Relaxation rate of a birth–death process with stimulated and spontaneous emission

A count n = 0, 1, 2, … rises by one at rate b(n) = 2n/(n + 1) + 3(n + 1) (saturating self-activation + stimulated and spontaneous emission) and falls by one at rate d(n) = 0.25n + 0.5n(n − 1) (decay + pairwise competition). Bound the generator's gap Δ, with no cut-off on n.

Bounds are rounded outwards (lower ones down, upper ones up), and the constant B in Hardy's inequality is rounded up. Percentages come from the printed bounds.

For any observable f, the differences f(n+1) − f(n) decay under a tridiagonal matrix whose row n is −d(n), a(n) = b(n) + d(n+1), −b(n+1). Constants drop out, so its lowest level is Δ. A positive trial vector with successive ratios v(n) gives Chen's Barta-type bound Δ ≥ inf κ(n), κ = a(n) − d(n)/v(n−1) − b(n+1)v(n).
With v = 1, κ = (4n³ + n² − 25n − 30)/[4(n + 1)(n + 2)], and runs −3.75, −25/12, −11/12, 0.15, 71/60, 185/84, …. Its least value is at n = 0, and gives no bound.

From π(n+1)/π(n) = b(n)/d(n+1), the equilibrium π runs 0.00030, 0.0036, 0.017, 0.047, 0.090, 0.13, 0.16, 0.16, 0.14, 0.10, 0.069, 0.041, 0.023, 0.011, 0.0053, 0.0023, …, with median 7. Hardy's inequality gives Δ ≥ 1/(4B), where B is the largest product of a tail's probability and the resistance Σ1/(πb) between it and the median. From the unrounded π, the largest on each side are 0.000303 × 1147 for n ≤ 0 and 0.255 × 0.500 for n ≥ 9. So Δ ≥ 1/(4 × 0.348) ≥ 0.718.

To force κ ≥ x, take p(n) = b(n+1)v(n) from the pivots p(n) = a(n) − x − b(n)d(n)/p(n−1):
n | b | d | a | p at x = 2.67, rounded down | at 2.68, up
0 | 3 | 0 | 3.25 | 0.58 | 0.57
1 | 7 | 0.25 | 8.5 | 2.812 | 2.75
2 | 31/3 | 1.5 | 169/12 | 5.901 | 5.767
3 | 13.5 | 3.75 | 20.5 | 9.25 | 9.042
4 | 16.6 | 7 | 27.85 | 12.61 | 12.32
5 | 59/3 | 11.25 | 217/6 | 15.95 | 15.53
6 | 159/7 | 16.5 | 1273/28 | 19.29 | 18.66
7 | 25.75 | 22.75 | 55.75 | 22.71 | 21.68
8 | 259/9 | 30 | 2413/36 | 26.34 | 24.53
9 | 31.8 | 38.25 | 79.3 | 30.45 | 27.04
10 | 383/11 | 47.5 | 4073/44 | 35.58 | 28.73
11 | 227/6 | 57.75 | 641/6 | 42.75 | 28.11
12 | 531/13 | 69 | 6349/52 | – | 19.16
13 | 307/7 | 81.25 | 1937/14 | – | −50.3
As p(11) ≥ b(12), continue with v = 1. Then κ(12 + j) − 2.67 ≥ (50j³ + 1679j² + 17983j + 59778)/[50(j + 13)(j + 14)] ≥ 0, so Δ ≥ 2.67. The pivot −50.3 shows that a finite block has a level at or below 2.68, so Δ ≤ 2.68.

The same two tests, with x optimized:
pivots kept | tail v | Δ ≥ | Δ ≤ | width over the best upper bound | seconds
3 | 1 | none | 2.85 | – | 0.1
5 | 1 | 0.631 | 2.771 | 80% | 0.09
8 | 1 | 2.39 | 2.722 | 12% | 0.09
11 | 1 | 2.665 | 2.691 | 0.97% | 0.1
14 | 1 | 2.67639 | 2.6790 | 0.097% | 0.09
16 | 1 | 2.67696 | 2.67736 | 0.015% | 0.09
19 | 1 | 2.67703 | 2.67706 | 0.0011% | 0.1

So 2.67703 ≤ Δ ≤ 2.67706, a width of 0.0011% of the upper bound. Hardy reaches 27% of that bound. The test function n has ⟨b⟩/Var n ≈ 25.6/6.16, about 1.55 times that bound (uncertified).